An infinite chain with unequal bonds of AlSb, with a cell of 10.9 bohr and model ions

The chain runs along x with period a = 10.9 bohr, and each cell holds Al at (0, 0, 0) and Sb at (0.4, 0, 0), given as (x/a, y, z) with y and z in bohr. The atoms are clamped model ions, with Z = 3, r_c = 1.15 for Al, and Z = 5, r_c = 1.05 for Sb. They repel as point charges, and attract an electron by −Z[erf(2r/r_c + 2) + erf(2r/r_c − 2)]/2r. Electrons, N = 8 per cell, move in all of three-dimensional space with kinetic energy p²/2 and repulsion 1/r (atomic units). Bound the ground-state energy per cell, e, in the limit of long periodic supercells. Then do the same for a second geometry (zigzag chain), with N = 8. That chain runs along x with period a = 8.3 bohr, and each cell holds Al at (0, 1.25, 0) and Sb at (1/2, −1.25, 0), given as (x/a, y, z) with y and z in bohr.

Bounds are rounded outwards (lower ones down, upper ones up). Gaps, percentages and bounds on energy differences come from the printed numbers.

From below. Replace the repulsion by erf(r/s)/r with s = 2.1, which is smaller and has a positive Fourier transform. Its energy then lies above its tangent at any reference charge (Onsager). Neutralize each ion by Gaussian clouds ∝ exp(−r²/w²), with the charges Al 1.6 (w = 2.3) + 1.4 (w = 3.2); Sb 5 (w = 1.9). The electrons become independent, and a cloud of charge q adds q erf(r/√(w² + s²))/r to its ion's potential, which makes it short-ranged:

r | 0.6 | 1 | 3 | 4 | 6
Al | 0.54 | −0.10 | −0.22 | −0.077 | −0.0079
Sb | 1.0 | −0.32 | −0.22 | −0.057 | −0.0023

The constants per cell are −N/(s√π) = −2.149 for the electrons' self-energy, −5.297 for the clouds', and 0.453 from the leftover repulsions Σqq′ erfc(d/√(w² + w′² + s²))/d between sites at distance d. They come from these pairs, at unrounded d:

pair | d | number per cell | energy
Al–Sb | 4.360 | 1 | 0.406
Al–Sb | 6.540 | 1 | 0.046
others | – | – | 0.0006

Neumann walls can only lower the levels, so cut space at a centred tube of cross-section 12 × 12. Outside it the potential exceeds −0.011, so nothing there lies below the Fermi level, −0.142. Each screened ion's potential is negative from the walls on, so adding its mirror images lowers the potential inside and makes it periodic. Those bands are certified with 2793 cosine and plane waves, where a Schur complement for the others costs 0.0021, and on 14 k-points, where concavity in k costs 0.0017. With both allowances they sum to at least −2.040, and the occupied ones, with all but the farthest waves' part of that complement, are:

band | parity | near k = 0 | sampled range | electrons | energy
1 | even in y, even in z | −0.476 | −0.476 to −0.473 | 2 | −0.949
2 | even in y, even in z | −0.234 | −0.270 to −0.234 | 2 | −0.507
3 | even in y, even in z | −0.151 | −0.151 to −0.058 | 0.57 | −0.084
4 | even in y, odd in z | −0.148 | −0.148 to −0.141 | 1.72 | −0.249
5 | odd in y, even in z | −0.148 | −0.148 to −0.141 | 1.71 | −0.249
The energies total −2.038. Concavity, the farthest waves and rounding take off another 0.002.

From above. Take Bloch orbitals that vanish on the walls (2356 waves, periodic parts frozen around each of 5 k-points). Confining the electric field to the tube can only raise its energy (Thomson), which bounds the electrostatics by an Ewald sum over mirror images, whose cores only repel. The freezing damps exchange at separation r by no more than a factor 1 − (r/30)², and what lies beyond is negative and dropped.

trial state | kinetic | ions and Hartree ≤ | exchange ≤ | e ≤ | time
unpolarized | 2.345 | −7.873 | −1.708 | −7.23 | 3 s

The lower bound depends on the clouds as follows, each with its own s. The sums list the three constants in the order above, and gaps are relative to the trial state's exchange energy.

clouds | s | constants + bands | e ≥ | gap to −7.23, over 1.708 | time
points (w = 0) | 2.9 | −1.556 − 6.615 + 0.118 − 1.826 | −9.88 | 155% | 5 s
Al 3 (w = 2.6); Sb 5 (w = 1.9) | 2.1 | −2.149 − 5.335 + 0.411 − 1.961 | −9.04 | 106% | 5 s
Al 1.6 (w = 2.3) + 1.4 (w = 3.2); Sb 5 (w = 1.9) | 2.1 | −2.149 − 5.297 + 0.453 − 2.040 | −9.04 | 106% | 5 s

At fixed clouds, s trades two losses, measured here in the best trial state: the dropped repulsion erfc(r/s)/r, mirror images included, and the energy of the density's fluctuations about its mean.

s | dropped repulsion | fluctuations | constants + bands | e ≥
0.95 | 0.165 | 3.18 | −4.751 − 6.238 + 0.285 − 0.424 | −11.13
1.5 | 0.410 | 1.60 | −3.009 − 5.818 + 0.348 − 0.949 | −9.43
2.1 | 0.784 | 0.906 | −2.149 − 5.297 + 0.453 − 2.040 | −9.04
2.6 | 1.15 | 0.618 | −1.736 − 4.866 + 0.568 − 3.212 | −9.25
3.2 | 1.63 | 0.421 | −1.410 − 4.389 + 0.735 − 4.681 | −9.75

The walls can also be moved in. The spreads are the electrons' uncertified rms y and z.

tube | potential outside ≥ | e ≥ (Neumann) | spread | e ≤ (Dirichlet) | spread
7 × 7 | −0.25 | −9.61 | some at the floor | −6.61 | 1.28, 1.28
10 × 10 | −0.039 | −9.08 | 1.64, 1.64 | −7.17 | 1.53, 1.53
12 × 12 | −0.011 | −9.04 | 1.59, 1.59 | −7.23 | 1.59, 1.59

So −9.04 ≤ e ≤ −7.23, a gap of 0.226 per electron. Per cell it is 106% of the trial exchange energy and 25% of the upper bound's size. Narrowing the tube to 7 × 7 costs 0.57 below and 0.62 above, and there the proved floor outside, which is not sharp, limits the Fermi level. At s = 2.1 the two losses make up 43.3% and 50.1% of the gap, and the band sum's allowances 0.2%, which leaves 6.4% for the rest.

The second chain. With s = 2 and the clouds Al 3 (w = 2.6); Sb 5 (w = 1.9), the pair terms include 0.438 from 2 Al–Sb at 4.845, 0.005 from 1 Al–Al at 8.300 and 0.001 from 1 Sb–Sb at 8.300. In a tube of 15 × 12, the floor outside is −0.0067 and the bands fill to −0.0967:

band | parity | near k = 0 | sampled range | electrons | energy
1 | even in z | −0.439 | −0.439 to −0.413 | 2 | −0.854
2 | even in z | −0.186 | −0.294 to −0.186 | 2 | −0.490
3 | even in z | −0.170 | −0.170 to −0.129 | 2 | −0.300
4 | odd in z | −0.129 | −0.129 to −0.097 | 2 | −0.230
The energies total −1.874. Concavity, the farthest waves and rounding take off another 0.002.

trial state | kinetic | ions and Hartree ≤ | exchange ≤ | e ≤ | time
unpolarized | 2.341 | −7.905 | −1.765 | −7.32 | 4 s

clouds | s | constants + bands | e ≥ | gap to −7.32, over 1.765 | time
points (w = 0) | 2.8 | −1.612 − 6.851 + 0.089 − 1.592 | −9.97 | 150% | 5 s
Al 3 (w = 2.6); Sb 5 (w = 1.9) | 2 | −2.257 − 5.424 + 0.444 − 1.876 | −9.12 | 102% | 7 s
Al 1.6 (w = 2.5) + 1.4 (w = 2.8); Sb 5 (w = 1.9) | 2 | −2.257 − 5.410 + 0.460 − 1.905 | −9.12 | 102% | 6 s

s | dropped repulsion | fluctuations | constants + bands | e ≥
0.9 | 0.152 | 3.38 | −5.015 − 6.319 + 0.253 − 0.361 | −11.45
1.4 | 0.369 | 1.73 | −3.224 − 5.946 + 0.319 − 0.774 | −9.63
2 | 0.744 | 0.943 | −2.257 − 5.424 + 0.444 − 1.876 | −9.12
2.5 | 1.13 | 0.625 | −1.805 − 4.985 + 0.588 − 3.081 | −9.29
3 | 1.56 | 0.441 | −1.505 − 4.572 + 0.765 − 4.378 | −9.69

tube | potential outside ≥ | e ≥ (Neumann) | spread | e ≤ (Dirichlet) | spread
10 × 7 | −0.22 | −9.55 | some at the floor | −6.92 | 1.89, 1.27
13 × 10 | −0.030 | −9.14 | 1.90, 1.67 | −7.29 | 1.95, 1.53
15 × 12 | −0.0067 | −9.12 | 1.87, 1.65 | −7.32 | 1.98, 1.59

So −9.12 ≤ e ≤ −7.32, a gap of 0.225 per electron. Per formula unit, the second energy minus the first lies between −1.89 and 1.72, though the upper bounds alone differ by −0.09.